Cutting planes from counting electrons and coupling spins: 7 electrons in 8 orbitals of CH₂=CH···Cl···Cl with Cl1 1.88 Å from C2 and 3.24 Å from Cl7

The reacting complex CH₂=CH···Cl···Cl, with Cl1 1.88 Å from C2 and 3.24 Å from Cl7, in a straight line. It lies in the xy plane. Bond lengths in Å: C2–C3 1.32. We keep 7 electrons in 8 localized ROHF/6-31G* orbitals of the doublet, and freeze the other 42. Filled in the mean field: 1 = σ(C2–C3), 2 = pz(Cl1), 3 = πz(C2–C3). Half filled: 4 = p(Cl7). Empty: 5 = πz*(C2–C3), 6 = σ*(C2–C3), 7 = outer πz(C2–C3), 8 = outer σ(C2–C3). Outer orbitals lie beyond the valence shells.

H = Σ h_pq E_pq + ½ Σ (pq|rs)(E_pq E_rs − δ_qr E_ps), where E_pq = a_p†a_q + b_p†b_q, and a and b annihilate up and down electrons. Our bounds are for this finite model, defined by these rounded integrals, with h_pq = h_qp, (pq|rs) = (qp|rs) = (rs|pq) and all others zero. Repulsion integrals under 5 were replaced by their mean field. All energies are in millihartree.
h11 = −3244, h22 = −2020, h33 = −2401, h44 = −1255, h55 = −2120, h66 = −1871, h77 = −1401, h88 = −1452, h16 = −64, h18 = 304, h23 = −54, h25 = −50, h27 = −33, h35 = −102, h37 = 360, h48 = 1, h57 = 30, h68 = −20
(11|11) = 776, (11|22) = 225, (11|33) = 530, (11|44) = 96, (11|55) = 520, (11|66) = 687, (11|77) = 506, (11|88) = 541, (22|22) = 521, (22|33) = 219, (22|44) = 156, (22|55) = 225, (22|66) = 224, (22|77) = 250, (22|88) = 221, (33|33) = 464, (33|44) = 95, (33|55) = 468, (33|66) = 506, (33|77) = 418, (33|88) = 426, (44|44) = 542, (44|55) = 96, (44|66) = 96, (44|77) = 102, (44|88) = 97, (55|55) = 498, (55|66) = 523, (55|77) = 416, (55|88) = 417, (66|66) = 665, (66|77) = 474, (66|88) = 494, (77|77) = 406, (77|88) = 398, (88|88) = 436
(13|13) = 71, (15|15) = 25, (16|16) = 141, (17|17) = 55, (18|18) = 90, (25|25) = 8, (27|27) = 12, (35|35) = 137, (36|36) = 29, (37|37) = 68, (38|38) = 41, (56|56) = 41, (57|57) = 38, (58|58) = 12, (67|67) = 29, (68|68) = 31, (78|78) = 22
(11|16) = 7, (11|18) = −168, (11|25) = 29, (11|27) = 18, (11|35) = 7, (11|37) = −162, (11|57) = −26, (22|16) = 23, (22|23) = 6, (22|25) = −37, (22|27) = −26, (22|35) = 37, (22|57) = 12, (22|68) = 13, (33|16) = 6, (33|18) = −51, (33|25) = 26, (33|27) = 15, (33|35) = 7, (33|37) = −90, (33|57) = −18, (44|25) = −8, (44|27) = −7, (44|35) = 7, (55|18) = −53, (55|25) = 28, (55|27) = 15, (55|37) = −93, (55|57) = −17, (66|18) = −132, (66|25) = 29, (66|27) = 17, (66|37) = −144, (66|57) = −23, (77|16) = 30, (77|18) = −66, (77|25) = 16, (77|27) = 11, (77|35) = 35, (77|37) = −85, (77|57) = −21, (88|18) = −79, (88|25) = 21, (88|27) = 14, (88|35) = 5, (88|37) = −78, (88|57) = −14
(13|17) = −55, (13|38) = 33, (13|56) = 49, (13|67) = −8, (13|78) = 27, (15|36) = 27, (15|58) = 9, (15|67) = −24, (16|23) = 10, (16|35) = 105, (16|37) = −10, (16|57) = −51, (16|68) = −32, (17|36) = −5, (17|38) = −9, (17|56) = −39, (17|67) = 10, (17|78) = −18, (18|37) = 51, (18|57) = 6, (23|35) = 15, (25|27) = 7, (25|35) = −5, (25|37) = −7, (35|37) = −8, (35|57) = −36, (35|68) = 5, (36|58) = 9, (36|67) = −26, (37|57) = 16, (38|56) = 21, (38|78) = 18, (56|67) = −5, (56|78) = 17, (57|68) = 16

How far can a lower bound on the energy E of the lowest doublet be raised by linear inequalities that can be derived by hand, with no new matrix conditions? The variational 2-RDM (two-electron reduced density matrix) lower bound, or bootstrap, is a semidefinite program. Its unknowns are the one- and two-body moments (expectation values), and it minimizes ⟨H⟩ under conditions that the true state meets. The moments that it finds, the minimizer, need not be those of any state. They can be taken real, and averaged over spin rotations and the changes of orbitals' signs that leave H unchanged. For an open shell, averaging over rotations makes the program smaller but the bound weaker. We start with the sum rules ⟨N⟩ = 7, ⟨E_pq N⟩ = 7⟨E_pq⟩ and ⟨S²⟩ = ¾, and with ⟨O†O⟩ ≥ 0 for every O that removes two electrons (the P condition), adds two (Q) or moves one (G). At each step we try several further conditions, and keep the cheapest that gains at least half as much as the best.

For orbital 1, say, α1 = a1†a1, β1 = b1†b1, α1′ = 1 − α1, n1 = E11, m1 = 2 − n1, q1 = n1 − 1, S1 is its spin, and z1, s1 and d1 project on zero, single and double occupation. A configuration lists the number of electrons in each orbital. The upper bound comes from a truncated configuration-interaction (CI) trial state, here CI in the configurations 22210000, 22012000, 12111100, 02210200, 12110011, 02210002, 22010020, 21112000, 22010002, 02210020, 02012200 and 22010200, at −10434.944. Its main configurations, with their weights rounded down, are 22210000 95.4%, 22012000 3.1%, 12111100 0.71%, 02210200 0.23%, 12110011 0.16%, 02210002 0.07%. We build several such states with the help of full CI, which is affordable here, and pick one with a small error. Full CI also guides the search, by showing how much is left to gain. Numbers are computed in floating point unless they are called proved. Proved bounds are rounded outwards. Unproved energies and gains can be off by 1 in their last digit, as we round them so that they add up. Working uses the printed numbers, an expectation value given without working uses the unrounded moments, and a 0 may be a small number rounded.

Step 1. P, Q and G give −10441.028, which leaves a gap of 6.084. We show a few of the moments, rounded, in units of 10⁻⁵. We mostly pick ones that differ a lot from the trial state's, or that a test below depends on.
moment | meaning | trial state | minimizer
d7 | outer πz(C2–C3) doubly occupied | 98 | 195
z1 | σ(C2–C3) empty | 357 | 491
m1n6 | holes in σ(C2–C3) times electrons in σ*(C2–C3) | 1727 | 2231
S1·S3 | spin correlation of σ(C2–C3) and πz(C2–C3) | −329 | −467
S4·S5 | spin correlation of p(Cl7) and πz*(C2–C3) | 0 | −268
S4·S8 | spin correlation of p(Cl7) and outer σ(C2–C3) | 0 | −289
E61E53 | electrons from σ(C2–C3) to σ*(C2–C3) and from πz(C2–C3) to πz*(C2–C3) | −14765 | −16185
Against the trial state, the minimizer changes the terms of H that move no electrons by +7.78. Among the others, it saves most on moving two electrons from σ(C2–C3) and πz(C2–C3) to πz*(C2–C3) and σ*(C2–C3) (−3.71), then a pair from σ(C2–C3) to outer σ(C2–C3) (−1.39), then a pair from σ(C2–C3) to outer πz(C2–C3) (−1.17).

To find the numbered tests, we scan thousands of simple inequalities at the minimizer, and pick a few that it breaks, favouring short ones with a large estimated gain.

(1) The spin of σ(C2–C3) can't pair fully with πz(C2–C3) and σ*(C2–C3) at once. They have spin j ≤ 1, and its product with a spin ½ is at least −(j + 1)/2. So S1·(S3 + S6) ≥ −s1.
⟨s1 + S1·S3 + S1·S6⟩ = 706 + (−467) + (−411) = −172, which is impossible. The trial state gives 181. Mixing in 172/353 ≈ 49% of the trial state would repair it, so alone it can close at most that much of the gap.

(2) X = n6 + n8 − m1, the electrons in σ(C2–C3), σ*(C2–C3) and outer σ(C2–C3) less 2, takes integer values, so X² ≥ X.
⟨X⟩ = ⟨n6 + n8 − m1⟩ = 1435 + 512 − 1688 = 259
⟨X²⟩ = ⟨m1 + n6 + n8 + 2 z1 + 2 d6 + 2 d8 − 2 m1n6 − 2 m1n8 + 2 n6n8⟩ = 1688 + 1435 + 512 + 2(491) + 2(356) + 2(177) − 2(2231) − 2(822) + 2(282) = 141
⟨½X(X − 1)⟩ = ½(141) − ½(259) = −59, which is impossible. The trial state gives 133. So alone it can close at most 59/192 ≈ 31% of the gap.

(3) W = 2 S3·S7 + S1·S7 vanishes unless outer πz(C2–C3) has an unpaired electron. If only orbital 3 has one too, W ≥ −3/2, and if only 1 has, W ≥ −¾. If both have, W is ¾ in the quartet and −¾ ± ½√3 in the doublets. So, rounding down, W ≥ −(13/8) s7.
⟨(13/8) s7 + 2 S3·S7 + S1·S7⟩ = (13/8)(140) + 2(−205) + (−10) = −192.5, which is impossible. The trial state gives 7.9.

A condition's cost is its number of Lagrange multipliers: one for an equation or inequality, and r(r + 1)/2 for each spin block with r rows, which makes 6304 for P, Q and G. Its gain is the rise in the bound when we add it and solve again.
condition | cost | gain
(1) alone | 1 | 0.118
(2) alone | 1 | 0.030
(3) alone | 1 | 0.166
(1), (2) and (3) | 3 | 0.286
(2) for every choice of orbitals | 56 | 0.030
(1) for every choice of orbitals | 168 | 0.376
(3) for every choice of orbitals | 336 | 0.399
We keep (1), (2) and (3), and the gap falls to 5.798.

Step 2. The unit is now 10⁻⁴.
moment | meaning | trial state | minimizer
d6 | σ*(C2–C3) doubly occupied | 27 | 36
d8 | outer σ(C2–C3) doubly occupied | 11 | 18
S3·S4 | spin correlation of πz(C2–C3) and p(Cl7) | 0 | 121
E87² | a pair from outer πz(C2–C3) to outer σ(C2–C3) | 19 | 31
E51E63 | electrons from σ(C2–C3) to πz*(C2–C3) and from πz(C2–C3) to σ*(C2–C3) | 42 | −100

(4) An orbital that is empty or doubly occupied acts as a spin ½ (Anderson's pseudospin), which adding a pair flips. W = ¼[(n7 − 1)(n8 − 1) + (E78² + E87²)] is a product of the pseudospins of outer πz(C2–C3) and outer σ(C2–C3). It is ¼ or −¾ if neither is singly occupied, and otherwise 0. So W ≤ ¼(1 − s7).
⟨¼(1 − s7) − W⟩ = ⟨¼ n8 + ½ d7 − ¼ n7n8 − ½ E87²⟩ = ¼(52) + ½(16) − ¼(30) − ½(31) = −2, which is impossible. The trial state gives 1. So alone it can close at most 2/3 ≈ 67% of the gap.

(5) The spin of σ*(C2–C3) can't pair fully with σ(C2–C3) and πz*(C2–C3) at once. They have spin j ≤ 1. So S6·(S1 + S5) ≥ −s6.
⟨s6 + S1·S6 + S5·S6⟩ = 68 + (−36) + (−48) = −16, which is impossible. The trial state gives 0.

(6) The spin of σ(C2–C3) can couple to outer σ(C2–C3) only while that holds one electron, and S1·S8 is −¾ in a singlet and ¼ in a triplet. So S1·S8 ≥ −¾ s8.
⟨¾ s8 + S1·S8⟩ = ¾(15) + (−17) = −5.75, which is impossible. The trial state gives 0.2.

condition | cost | gain
(4) alone | 1 | 0.027
(5) alone | 1 | 0.138
(6) alone | 1 | 0.148
(4), (5) and (6) | 3 | 0.296
(4) for every choice of orbitals | 56 | 0.090
(6) for every choice of orbitals | 56 | 0.148
(5) for every choice of orbitals | 168 | 0.180
We keep (6) alone, and the gap falls to 5.650.

Step 3.
moment | meaning | trial state | minimizer
d6 | σ*(C2–C3) doubly occupied | 27 | 36
q4n6 | excess electrons in p(Cl7) times electrons in σ*(C2–C3) | 0 | −23
S3·S4 | spin correlation of πz(C2–C3) and p(Cl7) | 0 | 192
S4·S6 | spin correlation of p(Cl7) and σ*(C2–C3) | 0 | −70
E51E63 | electrons from σ(C2–C3) to πz*(C2–C3) and from πz(C2–C3) to σ*(C2–C3) | 42 | −122

(7) W = 2 S5·S6 + S1·S6 vanishes unless σ*(C2–C3) has an unpaired electron. If only orbital 5 has one too, W ≥ −3/2, and if only 1 has, W ≥ −¾. If both have, W is ¾ in the quartet and −¾ ± ½√3 in the doublets. So, rounding down, W ≥ −(13/8) s6.
⟨(13/8) s6 + 2 S5·S6 + S1·S6⟩ = (13/8)(65) + 2(−48) + (−35) ≈ −25.4, which is impossible. The trial state gives 10.6. So alone it can close at most 25.4/36 ≈ 71% of the gap.

(8) X = α4 + β4 + α6 − 1 takes integer values, so X(X − 1) ≥ 0.
⟨½X(X − 1)⟩ = ⟨1 − α4 − β4 − α6 + α4β4 + α4α6 + β4α6⟩ = 10000 − 5002 − 5002 − 69 + 4 + 5 + 52 = −12, which is impossible. The trial state gives 0.

(9) The spin of p(Cl7) can couple to πz(C2–C3) only while that holds one electron. So S3·S4 ≤ ¼ s3.
⟨¼ s3 − S3·S4⟩ = ¼(117) − 192 ≈ −163, which is impossible. The trial state gives 23.1.

condition | cost | gain
(7) alone | 1 | 0.076
(8) alone | 1 | 0.065
(9) alone | 1 | 0.000
(5) alone | 1 | 0.146
(7), (8) and (9) | 3 | 0.160
(8) for every choice of orbitals | 56 | 0.088
(9) for every choice of orbitals | 56 | 0.001
(5) for every choice of orbitals | 168 | 0.146
(7) for every choice of orbitals | 336 | 0.080
We keep (5) alone, and the gap falls to 5.504.

Step 4.
moment | meaning | trial state | minimizer
m1n6 | holes in σ(C2–C3) times electrons in σ*(C2–C3) | 173 | 224
m1q4 | holes in σ(C2–C3) times excess electrons in p(Cl7) | 0 | −30
S3·S4 | spin correlation of πz(C2–C3) and p(Cl7) | 0 | 145
S4·S5 | spin correlation of p(Cl7) and πz*(C2–C3) | 0 | −79
E81E73 | electrons from σ(C2–C3) to outer σ(C2–C3) and from πz(C2–C3) to outer πz(C2–C3) | −791 | −951
Against the trial state, the minimizer changes the terms of H that move no electrons by +7.56. Among the others, it saves most on moving two electrons from σ(C2–C3) and πz(C2–C3) to outer πz(C2–C3) and outer σ(C2–C3) (−1.78), then two electrons from σ(C2–C3) and πz(C2–C3) to πz*(C2–C3) and σ*(C2–C3) (−1.70), then a pair from πz(C2–C3) to πz*(C2–C3) (−1.65).

(10) X = α1′ + α3′ − α6 − α7 takes integer values, so X(X − 1) ≥ 0.
⟨½X(X − 1)⟩ = ⟨α6 + α7 + α1′α3′ − α1′α6 − α1′α7 − α3′α6 − α3′α7 + α6α7⟩ = 69 + 28 + 24 − 68 − 16 − 28 − 27 + 9 = −9, which is impossible. The trial state gives 0.

(11) W = ¼[(n1 − 1)(n4 − 1) − (E14² + E41²)] is a product of the pseudospins of σ(C2–C3) and p(Cl7). It is ¼ or −¾ if neither is singly occupied, and otherwise 0. So W ≤ ¼(1 − s4).
⟨¼(1 − s4) − W⟩ = ⟨¼ − ¼ q4 − ¼ s4 + ¼ m1q4 + ½ E41²⟩ = 2500 − ¼(5) − ¼(9995) + ¼(−30) + ½(0) = −7.5, which is impossible. The trial state gives 0.

condition | cost | gain
(10) alone | 1 | 0.101
(11) alone | 1 | 0.078
(10) and (11) | 2 | 0.169
(7), (8) and (9) | 3 | 0.086
(11) for every choice of orbitals | 56 | 0.095
(8) for every choice of orbitals | 56 | 0.106
We keep (10) alone, and the gap falls to 5.403.

Step 5. The unit is now 10⁻⁵.
moment | meaning | trial state | minimizer
d7 | outer πz(C2–C3) doubly occupied | 98 | 167
m1q4 | holes in σ(C2–C3) times excess electrons in p(Cl7) | 0 | −293
q4n6 | excess electrons in p(Cl7) times electrons in σ*(C2–C3) | 0 | −256
S4·S8 | spin correlation of p(Cl7) and outer σ(C2–C3) | 0 | −204
E51E63 | electrons from σ(C2–C3) to πz*(C2–C3) and from πz(C2–C3) to σ*(C2–C3) | 424 | −326

(12) W = S3·S7 − S6·S7 vanishes unless outer πz(C2–C3) has an unpaired electron. If only orbital 3 has one too, W ≥ −¾, and if only 6 has, W ≥ −¼. If both have, W is 0 in the quartet and ±½√3 in the doublets. So, rounding down, W ≥ −⅞ s7.
⟨⅞ s7 + S3·S7 − S6·S7⟩ = ⅞(226) + (−168) − 59 = −29.25, which is impossible. The trial state gives 22.8. So alone it can close at most 29.25/52.05 ≈ 56% of the gap.

(13) X = α1′ + α4 + β4 − α8 − 1 takes integer values, so X(X − 1) ≥ 0.
⟨½X(X − 1)⟩ = ⟨1 − α1′ − α4 − β4 + 2 α8 + α1′α4 + α1′β4 − α1′α8 + α4β4 − α4α8 − β4α8⟩ = 100000 − 854 − 50024 − 50024 + 2(276) + 301 + 406 − 268 + 47 − 48 − 184 = −96, which is impossible. The trial state gives 34. So alone it can close at most 96/130 ≈ 74% of the gap.

(14) W = ¼[(n4 − 1)(n6 − 1) − (E46² + E64²)] is a product of the pseudospins of p(Cl7) and σ*(C2–C3). It is ¼ or −¾ if neither is singly occupied, and otherwise 0. So W ≥ −¾(1 − s4).
⟨¾(1 − s4) + W⟩ = ⟨¾ − ¼ q4 − ¾ s4 + ¼ q4n6 − ½ E64²⟩ = 75000 − ¼(47) − ¾(99953) + ¼(−256) − ½(0) = −40.5, which is impossible. The trial state gives 0.

condition | cost | gain
(12) alone | 1 | 0.016
(13) alone | 1 | 0.035
(14) alone | 1 | 0.016
(14) for every choice of orbitals | 56 | 0.017
(8) for every choice of orbitals | 56 | 0.076
(11) for every choice of orbitals | 56 | 0.069
(13) for every choice of orbitals | 168 | 0.038
(12) for every choice of orbitals | 336 | 0.026
We keep (8) for every choice of orbitals, and the gap falls to 5.327.

Erdahl's T1 condition is ⟨O†O + OO†⟩ ≥ 0 for any sum O of products of three annihilators. The three-body terms cancel. T2 is like T1, but for products of a creator followed by two annihilators. T2′ extends T2 by letting each of its two squares add its own single annihilators, on any of the same orbitals, to O.
These five additions cost 62, and close 12% of the gap. Leaving out each addition in turn would lose 0.317, 0.179, 0.174, 0.071 and 0.076. For comparison, P, Q and G would leave 3.779 with all of T1 at a cost of 15792, or 1.234 with all of T2′ at a cost of 164856. On top of all of T2′, our inequalities would add next to nothing.

For the member of the multiplet with Sz = S, which S₊ annihilates, instead of the average over rotations, P, Q and G alone would cost 18200 and leave an energy gap of 5.827.

For the conditions that we kept, the Lagrange multipliers write H as a constant plus terms with nonnegative expectation values (a sum-of-squares certificate, too long to print). Rounding them and the trial state, checking in exact arithmetic and rounding the result outwards proves −10440.272 ≤ E ≤ −10434.944.
Evaluating the certificate in the trial state shows where the remaining gap is, rounded so as to add up: 1.434 in P, 0.407 in Q, 3.143 in G, 0.333 in (1), (2) and (3), 0.009 in (6) and 0.001 in (5). The other conditions have under 0.001 each. Full CI gives −10436.120, so 1.176 of the gap is the trial state's own error.